Thermal magnetization of the spin-½ anisotropic XY ferromagnet in a field on the prismatic pentagonal lattice with two types of bond at T = 10

The infinite prismatic pentagonal lattice has sites A, B and C in each cell (x,y). With a bare letter meaning cell 0, the bonds of type 1 are the translates of A–C(0,−1), B–C and C–C(1,0); those of type 2 are the translates of A–B and A–B(−1,0). Each site has Pauli matrices X, Y, Z, and H is the sum of −2 XᵢXⱼ − YᵢYⱼ over bonds of type 1, −(1/2) XᵢXⱼ − (1/4) YᵢYⱼ over bonds of type 2 and −2 Zᵢ over sites. Bound ⟨Z₁⟩, where spin 1 is on A, in any equilibrium state at temperature T = 10 that has all of H's symmetries.

Bounds are rounded outwards (lower ones down, upper ones up), unless marked "about". Gaps come from the printed numbers.

In equilibrium no local operator a can lower the free energy, which gives the energy–entropy balance ⟨a†[H,a]⟩/T ≥ ⟨a†a⟩ ln(⟨a†a⟩/⟨aa†⟩). The right side is convex, and so at least its tangent (1 + t)⟨a†a⟩ − c⟨aa†⟩ whenever c ≥ eᵗ.

Number the nearby sites 2 = C(0,−1), 3 = B, 4 = B(−1,0), 5 = B(0,−1), 6 = C(1,−1), 7 = C(−1,−1). Then [H, X₁] = 2iZ₁Y₂ + (1/2)iZ₁Y₃ + (1/2)iZ₁Y₄ − 4iY₁ and [H, Z₁] = 4iY₁X₂ − 2iX₁Y₂ + iY₁X₃ − (1/2)iX₁Y₃ + iY₁X₄ − (1/2)iX₁Y₄, and so on. Symmetry, with complex conjugation, reduces the averages needed below to m₁ = ⟨Z₁⟩, m₂ = ⟨X₁X₂⟩, m₃ = ⟨Y₁Y₂⟩, m₄ = ⟨Y₁Y₃⟩ and m₅ = ⟨X₁X₃⟩. Each inequality is scaled to whole numbers.

For a lower bound:
a = X₁ + iY₁ has ⟨a†a⟩ = 2 − 2m₁, ⟨aa†⟩ = 2 + 2m₁ and ⟨a†[H,a]⟩ = −8 + 8m₁ + 4m₂ + 2m₃ + m₄ + 2m₅, and with t = 0, c = 1 gives −8 + 48m₁ + 4m₂ + 2m₃ + m₄ + 2m₅ ≥ 0.
As no m exceeds 1 in size, m₁ ≥ −1/48, about −0.021.

For an upper bound:
a = X₁ − iY₁ has ⟨a†a⟩ = 2 + 2m₁, ⟨aa†⟩ = 2 − 2m₁ and ⟨a†[H,a]⟩ = 8 + 8m₁ + 4m₂ + 2m₃ + m₄ + 2m₅, and with t = 1/2, c = 5/3 gives 34 − 166m₁ + 12m₂ + 6m₃ + 3m₄ + 6m₅ ≥ 0.
As no m exceeds 1 in size, m₁ ≤ 61/166, about 0.367.

Imposing this for every a on k connected sites, at 12 equally spaced t up to ±1.1, with stationarity and positive density matrices on k + 1 sites, is a semidefinite program. Gaps are relative to the last interval's midpoint, 0.192.
k | shapes of k sites | unknown averages | m₁ ≥ | m₁ ≤ | gap | time
1 | 2 | 11 | −0.011 | 0.325 | 175% | 0.3 s
2 | 3 | 55 | 0.159 | 0.222 | 33% | 0.3 s
3 | 5 | 405 | 0.168 | 0.216 | 25% | 10 s

At k = 3, the range is [−0.964, 0.964] without the balance inequalities, [0.168, 0.364] with only the negative t, [0.137, 0.216] with only the positive t, and [0.166, 0.220] with four t up to ±0.9. Leaving out stationarity gives [0.166, 0.218]. At other temperatures, with the t spaced to suit, it is [0.048, 0.052] at T = 40, [0.093, 0.105] at T = 20, [0.260, 0.422] at T = 5 and [0.315, 0.690] at T = 5/2.